Is there a complete gap above band 2 of a hexagonal lattice with space group P6₃cm?

An atom in the infinite continuum has H = −∇² + V with

V = −1.5 [cos x + cos y + cos(x − y)] sin 2z + 1.5 [sin(2x − y) − sin(x − 2y) − sin(x + y)] sin z.

The coordinates are the phases bᵢ·r of the cell's reciprocal basis, so ∇² = ∂x² + ∂x∂y + ∂y² + 0.5∂z², with energies in units of ħ²b₁²/2m. Reciprocal vectors G = (h, j, l) have integer entries, and |G|² = h² + hj + j² + 0.5l². Bound Δ = min E₃(k) − max E₂(k), over the whole Brillouin zone of the primitive cell.

Bounds are rounded outwards (lower ones down, upper ones up), and squared distances are rounded up. Percentages and bounds on Δ come from the printed numbers, unless marked “before rounding” or “by slope”.

Term by term V ≥ −(1.5×3 + 1.5×3) = −9, and subdividing the cell proves V ≥ v = −4.51.

Symmetry and time reversal leave 1/24 of the zone, a polyhedron with corners Γ = (0, 0, 0), A = (0, 0, 1/2), M = (1/2, 0, 0), K = (1/3, 1/3, 0), L = (1/2, 0, 1/2) and H = (1/3, 1/3, 1/2), where |k|² ≤ 11/24. Plane waves up to a cutoff give upper bounds. On the rest H(k) ≥ d(G) = (|G| − |k|max)² − 4.51. If every d exceeds −0.3, subtracting Σ V|G⟩⟨G|V/(d + 0.3) over them (Schur) gives a lower matrix, whose levels below −0.3 are lower bounds at every k. Where a coarse search puts the edges, the two matrices give:

G² up to | waves | least d | E₂ at K | E₃ at M
2 | 23 | (√3 − 0.677)² − 4.51 ≈ −3.4 | ≤ −0.149, no lower bound | ≤ 0.125, no lower bound
4.5 | 73 | (√5 − 0.677)² − 4.51 ≈ −2.1 | ≤ −0.566, no lower bound | ≤ −0.384, no lower bound
7.5 | 157 | (√8 − 0.677)² − 4.51 ≈ 0.1 | [−1.574, −0.905] | [−1.030, −0.579]
11.5 | 273 | (√12 − 0.677)² − 4.51 ≈ 3.3 | [−1.025, −0.967] | [−0.646, −0.610]
16 | 443 | (√16.5 − 0.677)² − 4.51 ≈ 6.9 | [−0.9919, −0.9844] | [−0.6258, −0.6212]

With 443 waves, the symmetry points and corners show that Δ ≤ −0.621 + 0.992 = 0.371:

k | levels for V = 0 | lower bands, roughly | E₂ | E₃
Γ | 0, 1/2 (×2) | −1.09 | [−1.004, −0.999] | [−0.422, −0.419]
A | 1/8 (×2), 9/8 (×14) | −1.05 | [−1.053, −1.047] | [−0.400, −0.395]
M | 1/4 (×2), 3/4 (×6) | −1.04 | [−0.994, −0.986] | [−0.626, −0.621]
K | 1/3 (×3) | −1.04 | [−0.992, −0.984] | [−0.578, −0.572]
L | 3/8 (×4) | −1.02 | [−1.024, −1.015] | [−0.560, −0.553]
H | 11/24 (×6) | −1.01 | [−1.021, −1.011] | [−0.518, −0.511]

In between, use that H(k) − |k|² is affine in k. Cut the domain into eight cells and freeze the two lowest states of each centre. Their top Ritz value is at least E₂ and convex in k, so the corners prove E₂ ≤ −0.892:

corners (worst 6 cells) | top Ritz value there
Γ, A, L, (1/6, 1/6, 1/4) | −0.906, −0.994, −0.892, −0.985
Γ, M, (1/4, 0, 1/4), (1/6, 1/6, 1/4) | −0.929, −0.907, −0.993, −0.982
(1/6, 1/6, 1/4), M, L, H | −0.961, −0.911, −0.981, −0.955
Γ, M, (1/6, 1/6, 0), (1/6, 1/6, 1/4) | −0.932, −0.913, −0.983, −0.974
(1/4, 0, 1/4), M, L, (1/6, 1/6, 1/4) | −0.987, −0.926, −0.963, −0.976
(1/6, 1/6, 1/4), M, K, H | −0.959, −0.928, −0.945, −0.940

For E₃, cut the domain afresh, and in each cell add to the lower matrix a large multiple of the projector on the centre's two lowest states. That has rank two, so the least eigenvalue μ is still at most E₃. For any point c, μ − |k − c|² is concave in k, so its least value at the corners bounds the whole cell. With rounded entries this gives E₃ ≥ −0.665, as the worst cell keeps the better bound that the same test gave on a larger cell, from which it was cut:

corners (worst 6 cells) | μ there | c | squared distance to c | least difference | bound kept from a larger cell
Γ, M, (1/6, 1/6, 0), (1/6, 1/6, 1/4) | −0.425, −0.675, −0.565, −0.553 | M | 0.250, 0, 0.084, 0.115 | −0.675 | −0.665 on Γ, M, K, H
(1/4, 0, 0), M, (1/4, 0, 1/4), (1/6, 1/6, 1/4) | −0.554, −0.658, −0.542, −0.552 | (0.49, 0.01, 0.01) | 0.061, 0.001, 0.089, 0.108 | −0.660 | –
Γ, A, L, H | −0.459, −0.417, −0.606, −0.593 | (0.28, 0.14, 0.35) | 0.199, 0.149, 0.049, 0.062 | −0.658 | –
(1/6, 1/6, 0), M, K, (1/6, 1/6, 1/4) | −0.574, −0.642, −0.608, −0.560 | (0.44, 0.1, 0.01) | 0.061, 0.008, 0.041, 0.090 | −0.650 | –
(1/4, 0, 1/4), M, L, (1/6, 1/6, 1/4) | −0.552, −0.641, −0.575, −0.556 | (0.5, 0, 0.12) | 0.071, 0.008, 0.073, 0.092 | −0.649 | –
(1/6, 1/6, 1/4), M, L, H | −0.574, −0.630, −0.564, −0.541 | (0.45, 0.1, 0.14) | 0.072, 0.018, 0.073, 0.106 | −0.648 | –

Conversely, E₂ ≥ −0.9919 at K and E₃ ≤ −0.6212 at M, so Δ ≤ 0.3707. The slack is the distance to that, as a share of its size. Now bisect the worst cell repeatedly, each half keeping its parent's bound if that is better. Here the corner values and distances aren't rounded. For comparison, the last column uses only that √(E + 4.51) has slope at most 1 in k, with at least as many cells.

cells | max E₂ ≤ | min E₃ ≥ | Δ ≥ | slack | time | Δ ≥, by slope
3 + 3 | −0.819 | −0.667 | 0.152 | 59% | 1.4 s | −2.834
8 + 8 | −0.892 | −0.665 | 0.227 | 39% | 5.3 s | −2.133
40 + 40 | −0.957 | −0.630 | 0.327 | 12% | 33 s | −1.054
200 + 40 | −0.980 | −0.630 | 0.350 | 5.6% | 57 s | −0.365

So 0.350 ≤ Δ ≤ 0.3707, and the gap is complete. Before rounding, the cutoff's uncertainty in the two levels behind the upper bound makes up 61% of this interval. The cells that could still hold the edges are too spread out to locate them.

The same proof at other depths gives:

V scaled by | max E₂ | min E₃ | Δ
0.25 | [0.457, 0.459] | [0.272, 0.274] | [−0.187, −0.183]
0.5 | [0.104, 0.112] | [0.054, 0.061] | [−0.058, −0.043]
0.75 | [−0.401, −0.396] | [−0.255, −0.252] | [0.141, 0.149]
1 | [−0.9919, −0.980] | [−0.630, −0.6212] | [0.350, 0.3707]

The gap opens between 0.5 and 0.75 times this depth.